A ladder of bounds on the lowest ¹Σ⁺, ³Σ⁺ and ³Π levels of BHeH⁶⁺ (line with spacings R and 3R/2, R = 1 bohr)

Two electrons move in the continuum around fixed nuclei: B, He and H lie on a line in that order, with spacings R and 3R/2, where R = 1. In atomic units Ĥ = h₁ + h₂ + 1/r₁₂, with h = −∇²/2 − 5/r_B − 2/r_He − 1/r_H. Energies omit the nuclear repulsion, 10/1 + 2/1.5 + 5/2.5 ≈ 13.333. The point group is C∞v, of whose rotations about the z axis only multiples of 45° are used to sort the states. In each of the sectors ¹Σ⁺ (totally symmetric), ³Σ⁺ and ³Π (transforming like x), the levels are E₀ ≤ E₁ ≤ …, with each multiplet counted once. Enclose E₀.

Bounds are rounded outwards (lower ones and ρ down, upper ones up). Percentage gaps come from the printed numbers.

The simplest bound unites the centres. With the hydrogen-like g_A = −∇²/2 − 8/r_A, h = (5/8)g_B + (1/4)g_He + (1/8)g_H, so dropping the repulsion and filling each g's shells gives at least −64 for singlets (1s²) and −40 for triplets (1s 2s). The states of h below −2.29 are counted by the eigenvalues above 1 of its Birman–Schwinger kernel. Expanding that in 1518 Sturmians, with a bound on the rest, shows that eigenvalue number 16 is at most 0.956, so there are only 15: 7×σ + 3×π + δ. Gaussian orbitals |i⟩ approximate those, and 7×σ + 3×π + δ more, marked °, allow for correlation. Bounds on their residuals prove h ≥ Σ eᵢ|i⟩⟨i| − 2.29(1 − P), where P projects on all 30. These are the main ones used below, with their radius about the centre of charge, their mean inverse distance from each kind of centre (which shows where they sit) and their e:

orbital | √⟨r²⟩ | ⟨1/r_B⟩ | ⟨1/r_He⟩ | ⟨1/r_H⟩ | e
1σ | 0.647 | 4.98 | 1.02 | 0.40 | −14.924
2σ | 0.724 | 1.27 | 2.36 | 0.60 | −7.251
1π | 1.05 | 1.33 | 0.94 | 0.42 | −5.249
3σ | 1.43 | 1.33 | 0.66 | 0.35 | −4.703
4σ | 1.5 | 0.88 | 1.03 | 1.00 | −4.011
5σ | 1.7 | 0.73 | 1.01 | 0.59 | −3.361
2π | 1.5 | 0.77 | 0.84 | 0.55 | −3.300
3π | 2.2 | 0.65 | 0.54 | 0.34 | −2.653
4π° | 1.5 | 1.28 | 0.72 | 0.42 | −1.729

¹Σ⁺ has 14·15/2 (σ⊗σ) + 6·7/2 (π⊗π) + 2·3/2 (δ⊗δ) = 129 configurations. ³Σ⁺ has 14·13/2 (σ⊗σ) + 6·5/2 (π⊗π) + 2·1/2 (δ⊗δ) = 107 configurations. ³Π has 14·6 (σ⊗π) + 6·2 (π⊗δ) = 96 configurations. Without repulsion a configuration has its bare energy, the sum of its e. A state with an electron outside P is only known to lie above −14.924 − 2.29 = −17.214, a ceiling on every bound from these orbitals. Bazley's projection restores part of the repulsion: by Cauchy–Schwarz, 1/r₁₂ is at least the operator that is (Q r₁₂ Q)⁻¹ on a set Q of configurations and 0 elsewhere, so that replacement lowers every level.

Alone in Q, a configuration is lifted by 1/⟨r₁₂⟩, which is less than its true ⟨1/r₁₂⟩, while the others stay at their bare energies. The lowest few are:

sector | configuration | bare | ⟨r₁₂⟩ | bare + 1/⟨r₁₂⟩ | ⟨1/r₁₂⟩
¹Σ⁺ | (1σ)² | −14.924 − 14.924 = −29.848 | 0.4401 | −27.58 | 3.11
¹Σ⁺ | 1σ 2σ | −14.924 − 7.251 = −22.175 | 1.013 | −21.19 | 1.28
¹Σ⁺ | 1σ 3σ | −14.924 − 4.703 = −19.627 | 1.096 | −18.71 | 1.28
¹Σ⁺ | 1σ 4σ | −14.924 − 4.011 = −18.935 | 1.694 | −18.34 | 0.875
³Σ⁺ | 1σ 2σ | −14.924 − 7.251 = −22.175 | 1.060 | −21.23 | 1.08
³Σ⁺ | 1σ 3σ | −14.924 − 4.703 = −19.627 | 1.128 | −18.74 | 1.06
³Σ⁺ | 1σ 4σ | −14.924 − 4.011 = −18.935 | 1.712 | −18.35 | 0.765
³Σ⁺ | 1σ 5σ | −14.924 − 3.361 = −18.285 | 1.747 | −17.71 | 0.710
³Π | 1σ 1π | −14.924 − 5.249 = −20.173 | 1.007 | −19.18 | 1.19
³Π | 1σ 2π | −14.924 − 3.300 = −18.224 | 1.640 | −17.61 | 0.743
³Π | 1σ 3π | −14.924 − 2.653 = −17.577 | 2.029 | −17.08 | 0.620
³Π | 1σ 4π° | −14.924 − 1.729 = −16.653 | 1.312 | −15.89 | 1.16

With Q made of all configurations of the lowest orbitals (24 s in all), each sector's first two levels are bounded as follows:

orbitals | size of Q in ¹Σ⁺ | E₀ ≥ | E₁ ≥ | size of Q in ³Σ⁺ | E₀ ≥ | E₁ ≥ | size of Q in ³Π | E₀ ≥ | E₁ ≥
1 | 1 | −27.576 | −22.175 | 0 | −22.175 | −19.627 | 0 | −20.173 | −18.224
2 | 3 | −27.541 | −21.158 | 1 | −21.232 | −19.627 | 0 | −20.173 | −18.224
4 | 4 | −27.535 | −21.156 | 1 | −21.232 | −19.627 | 2 | −19.180 | −18.224
5 | 7 | −27.492 | −21.151 | 3 | −21.224 | −18.935 | 3 | −19.174 | −18.224
7 | 16 | −27.477 | −21.114 | 10 | −21.197 | −18.728 | 5 | −19.173 | −18.224
15 | 35 | −27.454 | −21.092 | 24 | −21.183 | −18.700 | 24 | −19.133 | −17.591
23 | 63 | −27.416 | −21.065 | 47 | −21.166 | −18.681 | 55 | −19.098 | −17.545
30 | 129 | −27.114 | −20.992 | 107 | −21.130 | −18.629 | 96 | −19.058 | −17.533

For a normalized ψ of K symmetrized correlated Gaussians, λ = ⟨Ĥ⟩ is an upper bound and r = (Ĥ − λ)ψ is the residual. If λ < ρ ≤ E₁, then (Ĥ − E₀)(Ĥ − ρ) ≥ 0, which gives Temple's E₀ ≥ λ − ‖r‖²/(ρ − λ). Even with half its kinetic energy, h is certified to stay above −30. So with T the electrons' kinetic energy and any s > 0, Ĥ + c ≥ (T + s)/2 for c = 60 + s/2. Dividing the product by Ĥ + c discounts the residual's short wavelengths, and gives the weighted bound E₀ ≥ λ − μ(ρ + c)/(ρ − λ) for a certified μ ≥ 2⟨r|(T + s)⁻¹|r⟩. Both norms are rounded up far enough to cover the rounding of λ.

¹Σ⁺ has ρ = −20.992, s = 20 and c = 70:

K | λ | ‖r‖² | μ | Temple's bound | weighted bound | seconds
2 | −26.344 | 298 | 1.11 | −82.1 | −36.509 | 0.1
4 | −26.741 | 207 | 0.306 | −62.8 | −29.350 | 0.2
8 | −26.868 | 98.1 | 0.0521 | −43.6 | −27.303 | 0.4
16 | −26.8882 | 47.2 | 0.00857 | −34.90 | −26.9595 | 0.9
32 | −26.89165 | 18.5 | 0.000951 | −30.03 | −26.89955 | 2.1
64 | −26.892001 | 7.14 | 6.41×10⁻⁵ | −28.11 | −26.892534 | 5.5
128 | −26.8920234 | 3.30 | 4.46×10⁻⁶ | −27.452 | −26.8920605 | 16

In the last row ρ − λ = 5.9000234, so the weighted bound subtracts 4.46×10⁻⁶·49.008/5.9000234 ≤ 0.0000371.

³Σ⁺ has ρ = −18.629, s = 20 and c = 70:

K | λ | ‖r‖² | μ | Temple's bound | weighted bound | seconds
4 | −20.878 | 138 | 0.302 | −82.3 | −27.777 | 0.2
8 | −21.029 | 92.3 | 0.133 | −59.5 | −23.876 | 0.5
16 | −21.100 | 43.3 | 0.0310 | −38.7 | −21.745 | 1
32 | −21.1155 | 21.9 | 0.00474 | −29.93 | −21.2135 | 2.5
64 | −21.11754 | 9.03 | 0.000485 | −24.75 | −21.12756 | 6.0
128 | −21.117732 | 3.70 | 4.19×10⁻⁵ | −22.61 | −21.118597 | 16
256 | −21.117746 | 2.19 | 6.42×10⁻⁶ | −21.998 | −21.117879 | 52

In the last row ρ − λ = 2.488746, so the weighted bound subtracts 6.42×10⁻⁶·51.371/2.488746 ≤ 0.000133.

³Π has ρ = −17.533, s = 20 and c = 70 (its Gaussians also reach ³Φ, which Bazley's bound puts above −17.214):

K | λ | ‖r‖² | μ | Temple's bound | weighted bound | seconds
4 | −18.888 | 127 | 0.235 | −112.7 | −27.988 | 0.4
8 | −19.002 | 65.2 | 0.0580 | −63.4 | −21.074 | 0.8
16 | −19.034 | 33.5 | 0.0119 | −41.4 | −19.450 | 1.5
32 | −19.0407 | 13.7 | 0.00190 | −28.13 | −19.1069 | 3.6
64 | −19.0415 | 7.32 | 0.000308 | −23.90 | −19.0523 | 8.8
128 | −19.04163 | 3.00 | 5.85×10⁻⁵ | −21.04 | −19.04367 | 25
256 | −19.04164 | 2.88 | 3.78×10⁻⁵ | −20.96 | −19.04296 | 60

In the last row ρ − λ = 1.50864, so the weighted bound subtracts 3.78×10⁻⁵·52.467/1.50864 ≤ 0.00132.

Here are the lower bounds together. In brackets is each one's gap to the best upper bound, relative to the ionization energy (the ion's ground energy, from a separate trial function, less this level's upper bound: −14.921 + 26.892 = 11.971 for ¹Σ⁺, −14.921 + 21.117 = 6.196 for ³Σ⁺, −14.921 + 19.041 = 4.120 for ³Π).

method | ¹Σ⁺ | ³Σ⁺ | ³Π
united centres | −64 (310%) | −40 (305%) | −40 (509%)
bare | −29.848 (25%) | −22.175 (17%) | −20.173 (27%)
Bazley, one configuration | −27.576 (5.7%) | −21.232 (1.8%) | −19.181 (3.4%)
Bazley, 30 orbitals | −27.114 (1.9%) | −21.130 (0.20%) | −19.058 (0.40%)
Temple | −27.452 (4.7%) | −21.998 (14%) | −20.96 (47%)
weighted | −26.8920605 (0.00031%) | −21.117879 (0.0021%) | −19.04296 (0.032%)
E₀ ∈ | [−26.8920605, −26.8920234] | [−21.117879, −21.117746] | [−19.04296, −19.04164]

³Σ⁺ − ¹Σ⁺ is in [5.7741444, 5.7743145], and the first row whose bound on ³Σ⁺ proves that order is "bare". ³Π − ¹Σ⁺ is in [7.8490634, 7.8504205], and the first row whose bound on ³Π proves that order is "bare". Adding at least 13.333 for the centres puts ¹Σ⁺ above −13.560, at least 8.412 above separated ground-state B³⁺ + He²⁺ + H⁺ (at most −(5 − 5/16)² ≤ −21.972, by a screened 1s² trial function). Adding at least 13.333 for the centres puts ³Σ⁺ above −7.785, at least 6.715 above separated ground-state B⁴⁺ + He⁺ + H⁺ (−25/2 − 2 = −14.5). The lowest triplet is ³Σ⁺, as the same methods give ³Π ≥ −19.04296 and at least −17.214 in every other sector. The last trial functions have these means, which are not bounds (Σ runs over the electrons, and equivalent centres are averaged):

state | kinetic energy | r₁₂ | 1/r₁₂ | Σ1/r_B | Σ1/r_He | Σ1/r_H
¹Σ⁺ | 21.845 | 0.488 | 2.791 | 9.317 | 2.068 | 0.809
³Σ⁺ | 16.401 | 1.12 | 1.022 | 6.153 | 3.373 | 1.029
³Π | 15.170 | 1.13 | 1.065 | 6.112 | 1.941 | 0.836